Ground state of a quantum tree with five Dirichlet ends

The wires are AB, AD, DE, DF, DG, HI, IJ, JK, JL, BO, FO, HO, IO of length 1; BC, FH, AO of length 3. On each, the Hamiltonian is −d²/dx². At an end marked O, ψ = 0. At the vertices A to L, ψ is continuous and its outgoing slopes add up to zero. Bound the lowest level λ₁.

Bounds are rounded outwards (lower ones down, upper ones up), and the tabulated energies are rounded up. Gaps come from the printed bounds.

The total length is 22, and cutting BC, DE, DG, IJ, JK or JL would isolate a part from O, so rearrangement onto an interval with one free end gives λ₁ ≥ π²/1936 ≥ 0.00509.

The torsion function w solves −w″ = 1. Its vertex values, named after the vertices, obey Σ(own − neighbour's)/ℓ = Σℓ/2, summed over a vertex's wires, of lengths ℓ:

14A − 6B − 6D = 15
−6A + 14B − 2C = 15
−2B + 2C = 9
−A + 4D − E − F − G = 2
−2D + 2E = 1
−6D + 14F − 2H = 15
−2D + 2G = 1
−2F + 14H − 6I = 15
−2H + 6I − 2J = 3
−2I + 6J − 2K − 2L = 3
−2J + 2K = 1
−2J + 2L = 1

So (A, B, C, D, E, F, G, H, I, J, K, L) = (3444, 2838, 5349, 3803, 4082, 2488, 4082, 1822, 2027, 3422, 3701, 3701)/558.

wire | ℓ | w, with x from the first end | maximum | ∫w | ∫w²
AB | 1 | 574/93 − 109x/186 − x²/2 | 6.172 at A | 5.71 | 32.73
AD | 1 | 574/93 + 319x/279 − x²/2 | 6.815 at D | 6.58 | 43.29
BC | 3 | 473/93 + 3x − x²/2 | 9.586 at C | 752/31 | 201.55
DE | 1 | 3803/558 + x − x²/2 | 7.315 at E | 7.15 | 51.13
DF | 1 | 3803/558 − 518x/279 − x²/2 | 6.815 at D | 5.72 | 33.19
DG | 1 | 3803/558 + x − x²/2 | 7.315 at G | 7.15 | 51.13
FH | 3 | 1244/279 + 205x/186 − x²/2 | 5.066 at x = 205/186 | 13.84 | 64.51
HI | 1 | 911/279 + 242x/279 − x²/2 | 3.641 at x = 242/279 | 3.53 | 12.49
IJ | 1 | 2027/558 + 3x − x²/2 | 6.133 at J | 4.97 | 25.18
JK | 1 | 1711/279 + x − x²/2 | 6.633 at K | 6.47 | 41.83
JL | 1 | 1711/279 + x − x²/2 | 6.633 at L | 6.47 | 41.83
AO | 3 | 574/93 − 311x/558 − x²/2 | 6.172 at A | 11.51 | 54.01
BO | 1 | 473/93 − 853x/186 − x²/2 | 5.086 at B | 2.63 | 9.05
FO | 1 | 1244/279 − 2209x/558 − x²/2 | 4.459 at F | 2.31 | 7.01
HO | 1 | 911/279 − 1543x/558 − x²/2 | 3.265 at H | 1.72 | 3.83
IO | 1 | 2027/558 − 874x/279 − x²/2 | 3.633 at I | 1.90 | 4.71

For a positive function, the least value of −w″/w is a lower bound (Barta), so λ₁ ≥ 1/max w ≥ 0.1043. As a trial state, w gives λ₁ ≤ ∫w/∫w² ≈ 111.9/677.5, at most 0.1652.

Grounding one more vertex (ψ = 0 there) gives a lowest level of at most λ₂. The new torsion function peaks at 13/2 for A, 59/9 for B, 6.621 for C, 85/11 for D, 8.596 for E, 35/4 for F, 8.596 for G, 9.462 for H, 9.525 for I, 9.546 for J, 9.559 for K and 9.559 for L. With A grounded it has B = 2, C = 13/2, D = 223/78, E = 131/39, F = 106/39, G = 131/39, H = 115/39, I = 271/78, J = 233/39, K = 505/78, L = 505/78 and peaks at C, so Barta gives λ₂ ≥ 0.153.

The energy of w is 111.9/677.5 ≈ 0.16517, and its variance is 22/677.5 − 0.16517² ≈ 0.00519. Temple's inequality needs λ₂ above that energy, so 0.153 is of no use with w. Each further step solves −v″ = w and replaces w by v. The table gives its energy and variance, and Temple's bound both with λ₂ ≥ 0.153 and with λ₂ ≥ 0.204, which an exact count of levels proves.

step | upper | variance | lower, with 0.153 | with 0.204 | smaller gap/upper | time so far
1 | 0.1652 | 0.00519 | no bound | 0.0314 | 81% | <1 ms
2 | 0.1568 | 0.000445 | no bound | 0.1473 | 6.1% | 3 ms
3 | 0.15362 | 0.00020 | no bound | 0.1496 | 2.6% | 5 ms
4 | 0.151996 | 0.0001029 | 0.0495 | 0.1500 | 1.3% | 8 ms

With the bound on λ₂ at 1.34 times the last energy, this converges slowly. On a wire of length ℓ, a solution of energy k² is fixed by its end values, which allows an exact count. The number of levels below k² is Σ⌊kℓ/π⌋ plus the number of negative Gaussian pivots of the vertex matrix with diagonal Σ cot kℓ and off-diagonals −1/sin kℓ.

Here every kℓ is below π, so only the pivots count.

k | pivots, A to L | count
0.3875 | 5.33, 4.02, 0.137, 7.14, 1.47, 3.70, 0.087, 2.34, 4.36, 5.74, 1.23, 0.024 | 0
0.3876 | 5.33, 4.02, 0.137, 7.13, 1.47, 3.69, 0.084, 2.23, 4.21, 5.69, 1.22, −0.026 | 1

The count alone gives 0.150156 ≤ λ₁ ≤ 0.150234.